Casimir bounds for spins 3/2 and 5/2 on a polyhedron of 4 triangles, 3 quadrilaterals and 6 pentagons

Sites 1…6, 11, 14, 15, 16 have spin s = 3/2; sites 7, 8, 9, 10, 12, 13 have spin s = 5/2. H = Σ J Sᵢ·Sⱼ over 27 bonds:
J = 2 on 1–13, 2–9, 5–9, 6–7, 7–8, 7–12, 7–16, 8–9, 8–11, 9–10, 10–11, 10–13, 11–12, 12–13, 13–14
J = 1 on 1–2, 1–3, 2–3, 3–4, 3–15, 4–5, 4–6, 4–15, 5–6, 14–15, 14–16, 15–16
Bound E₀, the lowest of its 4.9×10¹⁰ energies, by splitting H into solvable pieces.

Bounds, including those in the coupled state's steps, are rounded outwards (lower ones down, upper ones up). Gaps, the slack and its shares come from the printed numbers.

If H is a sum of pieces, E₀ is at least the sum of their lowest eigenvalues. S(A) sums the spins on the sites A, so S(A)² = Σ s(s+1) + 2Σ Sᵢ·Sⱼ. Two such spins of sizes a and b, coupled to c (written a ⊗ b → c), have S(A)·S(B) = [c(c+1) − a(a+1) − b(b+1)]/2. Images are under the 6 symmetries generated by (1 2)(4 15)(5 14)(6 16)(8 12)(9 13) and (1 5 16)(2 6 14)(3 4 15)(7 13 9)(8 12 10).

Minimizing each bond, E₀ ≥ −12×(3/2)×(3/2 + 1) − 9×2×(3/2)×(5/2 + 1) − 6×2×(5/2)×(5/2 + 1) = −244.5. That would need S₇·S(6,8,12,16) = −2×5.25 − 2×8.75 = −28, below its minimum −22.5.

A star is a site with some of its neighbours. A linear program shares the couplings among stars:
  0.5 S₃·S(1,2,4,15) ≥ −0.5×(3/2)×(6 + 1) = −5.25; likewise S₄·S(3,5,6,15) and S₁₅·S(3,4,14,16)
  1.5 S₇·S(6,8,12,16) ≥ −1.5×(5/2)×(8 + 1) = −33.75; likewise S₉·S(2,5,8,10) and S₁₃·S(1,10,12,14)
  0.5 S₁·S(2,3,13) ≥ −0.5×(3/2)×(11/2 + 1) = −4.875 [6 images]
  0.5 S₈·S(7,9,11) ≥ −0.5×(5/2)×(13/2 + 1) = −9.375; likewise S₁₀·S(9,11,13) and S₁₂·S(7,11,13)
  1.5 S₁₁·S(8,10,12) ≥ −1.5×(3/2)×(15/2 + 1) = −19.125
Pairs in several pieces get their full J: 2×0.5 = 1 on 1–2, 1–3, 3–4; 1.5 + 0.5 = 2 on 1–13, 7–8, 8–11 (and pairs equivalent by symmetry). So E₀ ≥ −3×5.25 − 3×33.75 − 6×4.875 − 3×9.375 − 19.125 = −193.5. No weights do better: ⟨Sᵢ·Sⱼ⟩ = −2.75 on 1–2; −3 on 1–3; −4 on 1–13; −2.25 on 3–4; −7.25 on 7–8; −4.25 on 8–11 (and images) obeys all such inequalities at this energy. But it makes S(1,2,3)² = 11.25 + 2×(−2.75 − 2×3) = −6.25, below its minimum 0.75.

Adding triangles:
  2 S₇·S(6,8,12,16) ≥ −2×(5/2)×(8 + 1) = −45; likewise S₉·S(2,5,8,10) and S₁₃·S(1,10,12,14)
  2 S₁₁·S(8,10,12) ≥ −2×(3/2)×(15/2 + 1) = −25.5
  0.5 S(1,2,3)² ≥ 0.5×(1/2)×(3/2) = 0.375; likewise S(4,5,6)² and S(14,15,16)²
  0.5 S(3,4,15)² ≥ 0.5×(1/2)×(3/2) = 0.375
Subtract the squares' s(s+1) terms, 6×3.75 = 22.5. So E₀ ≥ −3×45 − 25.5 + 3×0.375 + 0.375 − 22.5 = −181.5. Bicliques such as S(7,11)·S(8,12) gain nothing.

Any state's mean energy bounds E₀ from above. A collinear state with 3, 4, 7, 9, 11, 13 down frustrates 1–2, 3–4, 5–6, 14–15, 14–16, 15–16 and gives −6×12.5 − 9×7.5 − 6×2.25 + 6×2.25 = −142.5. In a coupled state Sᵢ acts as gᵢS(A) (projection theorem), with g = 1 at first. Joining A to B adds the energy K times the product S(A)·S(B), where K = Σ J gᵢgⱼ over the bonds between them:
  Align S(1,14) to 3: g = 1/2.
  Align S(2,5,8,10) to 8: g = 3/16 for s = 3/2 and 5/16 for s = 5/2.
  Align S(7,15) to 4: g = 3/8 for s = 3/2 and 5/8 for s = 5/2.
  S(2,5,8,10) with S₉, 8 ⊗ 5/2 → 11/2: product (35.75 − 72 − 8.75)/2 = −22.5, K = 2×2×(3/16) + 2×2×(5/16) = 2, energy −45; g scales by (72 − 22.5)/35.75 = 18/13 and −5/13.
  S(2,5,8,9,10) with S₁₂, 11/2 ⊗ 5/2 → 8: product (72 − 35.75 − 8.75)/2 = 13.75, K = 0, energy 0; g scales by (35.75 + 13.75)/72 = 11/16 and 5/16.
  S(2,5,8,9,10,12) with S₁₁, 8 ⊗ 3/2 → 13/2: product (48.75 − 72 − 3.75)/2 = −13.5, K = 2×2×(495/1664) + 2×(5/16) = 755/416, energy < −24.501; g scales by (72 − 13.5)/48.75 = 6/5 and −1/5.
  S(1,14) with S(2,5,8…12), 3 ⊗ 13/2 → 19/2: product (99.75 − 12 − 48.75)/2 = 19.5, K = 1×(891/4160)×(1/2) = 891/8320, energy 2673/1280; g scales by (12 + 19.5)/99.75 = 6/19 and 13/19.
  S₃ with S₄, 3/2 ⊗ 3/2 → 1: product (2 − 3.75 − 3.75)/2 = −2.75, K = 1, energy −2.75; g scales by 1/2 and 1/2.
  S(1,2,5,8…12,14) with S₁₃, 19/2 ⊗ 5/2 → 7: product (56 − 99.75 − 8.75)/2 = −26.25, K = 2×2×(3/19) + 2×(297/1216) + 2×(39/152) = 993/608, energy < −42.872; g scales by (99.75 − 26.25)/56 = 21/16 and −5/16.
  S(1,2,5,8…14) with S₆, 7 ⊗ 3/2 → 17/2: product (80.75 − 56 − 3.75)/2 = 10.5, K = 1×(18711/97280) < 0.19235, energy < 2.020; g scales by (56 + 10.5)/80.75 = 14/17 and 3/17.
  S(1,2,5,6,8…14) with S(3,4), 17/2 ⊗ 1 → 15/2: product (63.75 − 80.75 − 2)/2 = −9.5, K = 1×(441/2584)×(1/2) + 2×1×(130977/826880)×(1/2) + 1×(3/17)×(1/2) > 0.3319, energy < −3.153; g scales by (80.75 − 9.5)/63.75 = 19/17 and −2/17.
  S(1…6,8…14) with S₁₆, 15/2 ⊗ 3/2 → 9: product (90 − 63.75 − 3.75)/2 = 11.25, K = 1×(441/2312) = 441/2312, energy < 2.146; g scales by (63.75 + 11.25)/90 = 5/6 and 1/6.
  S(1…6,8…14,16) with S(7,15), 9 ⊗ 4 → 5: product (30 − 90 − 20)/2 = −40, K > 1.12935, energy < −45.174.
So E₀ ≤ −45 − 24.501 + 2673/1280 − 2.75 − 42.872 + 2.020 − 3.153 + 2.146 − 45.174 < −157.19, with S = 5.

method | certified E₀ | relative gap to −163.18
27 bonds | ≥ −244.50 | 50%
+ 106 stars | ≥ −193.50 | 19%
+ 4 triangles | ≥ −181.50 | 11%
+ 3 bicliques | ≥ −181.50 | 11%
+ mixtures of S(A)², S(B)², S(A)·S(B) on pairs, ≤ 6 connected sites, stars or bicliques (0.3 s) | ≥ −175.31 | 7.4%
SDP, ⟨O†O⟩ ≥ 0 for O linear in the spins (26 moments, <0.1 s) | ≥ −212.55 | 30%
SDP, O quadratic (1302 moments, 2 s) | ≥ −164.51 | 0.82%
collinear | ≤ −142.50 | 13%
coupled | ≤ −157.19 | 3.7%
matrix-product state (80 multiplets kept, S = 5, 5 s) | ≤ −163.18 | 0

Uncertified ⟨Sᵢ·Sⱼ⟩, averaged over images, in the matrix-product state (coupled state in brackets): 2.02 (2.08) on 1–2, −1.88 (−1.34) on 1–3, −4.18 (−4.17) on 1–13, −0.72 (−0.43) on 3–4, −6.73 (−6.64) on 7–8, −4.16 (−4.08) on 8–11. The last split's slack, −163.18 + 181.5 = 18.32, divides among its pieces by how far their means in that state (from unrounded correlations) exceed their minima:
piece | mean | minimum | share with images
0.5 S(1,2,3)² | 3.9 | 0.375 | 58%
2 S₇·S(6,8,12,16) | −43.62 | −45 | 23%
0.5 S(3,4,15)² | 3.5 | 0.375 | 17%
2 S₁₁·S(8,10,12) | −24.96 | −25.5 | 3%
Rounding makes the shares total 101%.